How much frustration a ferromagnet on the maple-leaf lattice with the short diagonals of its hexagons survives, J = (−0.25, −1, −0.25, J₄)

Spins 1/2 sit on the infinite maple-leaf lattice with the short diagonals of its hexagons. Its 2D cell has six sites (A1 to A6), and A2(0,1) is A2 shifted by (0,1) cells. Each cell's 21 bonds form four symmetry classes:
class 1, J₁ = −0.25: A1–A2(0,1), A1–A5(−1,0), A2–A5(−1,−1), A3–A4(0,1), A3–A6(1,1), A4–A6(1,0) (making triangles)
class 2, J₂ = −1: A1–A4(−1,0), A2–A3(0,−1), A5–A6(1,1) (making dimers)
class 3, J₃ = −0.25: A1–A3, A1–A6, A2–A4, A2–A6, A3–A5, A4–A5 (making hexagons)
class 4, J₄ > 0: A1–A2, A1–A5, A2–A5, A3–A4, A3–A6, A4–A6 (short diagonals, making triangles)
H = Σ J Sᵢ·Sⱼ counts each bond once, with ħ = 1. Bound J₄*, the largest J₄ at which the fully polarized state is a ground state.

Bounds are rounded outwards (lower ones down, upper ones up), and a tiny safety margin can shift even round values. Gaps and percentages come from the printed bounds.

Let p₁, p₂, p₃, p₄ average the singlet projector Π = 1/4 − S·S by class. A cell's energy exceeds the polarized state's by 1.5 p₁ + 3p₂ + 1.5 p₃ − 6J₄p₄. Three spins obey aΠ₁₂ + bΠ₂₃ ≥ Π₁₃/(1/a + 1/b) for a, b > 0, like conductances in series. The path A1–A6–A2 spans a class-4 bond. Sharing each ferromagnetic coupling among that path's symmetry copies gives 1/8 to each of its two class-3 bonds. So J₄* ≥ 1/(2 × 8) = 1/16.

To test magnons of long wavelength, tilt the spins by small angles proportional to u = 0, −3, 3, 0, 3, −3 on A1, A2, A3, A4, A5, A6, growing by 1 and 5 per cell along the axes. A bond's Π is then proportional to (Δu)², and by class Σ(Δu)² is 4 × 2² = 16, 2 × 1² = 2, 4 × 3² = 36 and 4 × 3² + 2 × 6² = 108. So J₄* ≤ (0.25 × 16 + 2 + 0.25 × 36)/108 = 5/36 < 0.139.

Each of these optimized states lies below the polarized one for J₄ over its entry, by interval arithmetic.
state | J₄* ≤
24 unentangled spins, repeated by (2,0) (0,2), with p₄ = 0.37 | 0.150
one 16-site and one 8-site cluster, repeated by (2,0) (0,2), with p₄ = 0.39 | 0.146
one 16-site and one 8-site cluster joined by six 4-site gates, repeated by (2,0) (0,2), with p₄ = 0.40 | 0.143
A search for compact bound states of two, three or four magnons found none that beats one magnon.

Spread the coefficients of 1.5 p₁ + 3p₂ + 1.5 p₃ − 6J₄p₄ over a cluster to make an operator W, perhaps with added terms whose weights cancel over equivalent places. If W ≥ 0, then summing its symmetry copies shows that no state lies below the polarized one, so J₄* ≥ J₄. Here are six of 50 clusters tried with tuned weights, each the best trade-off of bound and simplicity in its size range, except III, picked as a weaker contrast:
I, a triangle with three of its ten neighbours: A1, A2, A6, A4, A5, A4(−1,0)
II, A1 with its seven neighbours: A1, A4(−1,0), A5(−1,0), A2(0,1), A3, A6, A2, A5
III, a square with six of its twelve neighbours: A1, A2, A4, A3, A5, A6, A1(1,0), A4(−1,0), A2(0,1), A3(0,−1)
IV, A1 with its seven neighbours and three further sites: A1, A4(−1,0), A5(−1,0), A2(0,1), A3, A6, A2, A5, A4, A3(−1,−1), A5(−1,−1)
V, a triangle with its ten neighbours: A1, A2, A6, A3, A4, A5, A4(−1,0), A5(−1,−1), A3(−1,−1), A1(0,−1), A3(0,−1), A5(−1,0), A2(0,1)
VI, a triangle with its ten neighbours and one further site: A1, A2, A6, A3, A4, A5, A4(−1,0), A5(−1,−1), A3(−1,−1), A1(0,−1), A3(0,−1), A5(−1,0), A2(0,1), A1(1,0)
The table has the best J₄ at which a search by Newton's method certified each, to 0.001, with the number of free weights in brackets.
cluster | sites | equal weights | tuned weights | added pair terms | added four-site terms | gap relative to 0.139 | seconds
I | 6 | 0.039 | 0.107 (6) | 0.108 (7) | 0.109 (13) | 22% | 0.3
II | 8 | 0.043 | 0.114 (11) | 0.115 (15) | 0.117 (36) | 16% | 0.7
III | 10 | 0.094 | 0.112 (6) | 0.114 (13) | not run | 18% | 1
IV | 11 | 0.067 | 0.119 (20) | 0.121 (38) | not run | 13% | 6
V | 13 | 0.073 | 0.120 (25) | 0.123 (57) | not run | 12% | 40
VI | 14 | 0.078 | 0.121 (27) | 0.124 (70) | not run | 11% | 59

At J₄ = 0.11, number the sites of II from 1 to 8 and share out these weights evenly:
Π, class 1, total 1.5: 0.73 over 1–3; 0.31 over 1–4; 0.55 over 2–6; −0.09 over 3–4
Π, class 2, total 3: 2.34 over 1–2; 0.66 over 4–5
Π, class 3, total 1.5: 0.59 over 1–5; 0.59 over 1–6; −0.47 over 2–3; 0.3 over 5–8; 0.49 over 6–7
Π, class 4, total −0.66: −0.25 over 1–7; −0.15 over 1–8; −0.34 over 5–6; 0.08 over 7–8
Interval Cholesky factorization proves W ≥ 0.0074 outside the polarized multiplet, where it vanishes, so J₄* ≥ 0.11. The table's 0.114 comes from a separate certificate at that J₄, with the weights tuned to seven decimals.

The best lower bound is the table's entry for VI with added pair terms, whose certificate isn't printed. So 0.124 ≤ J₄* ≤ 0.139. Cluster VI closes 80% of the distance from 0.0625 to 0.139. No state tried beats the single magnon's 0.139, but the bounds leave room for one.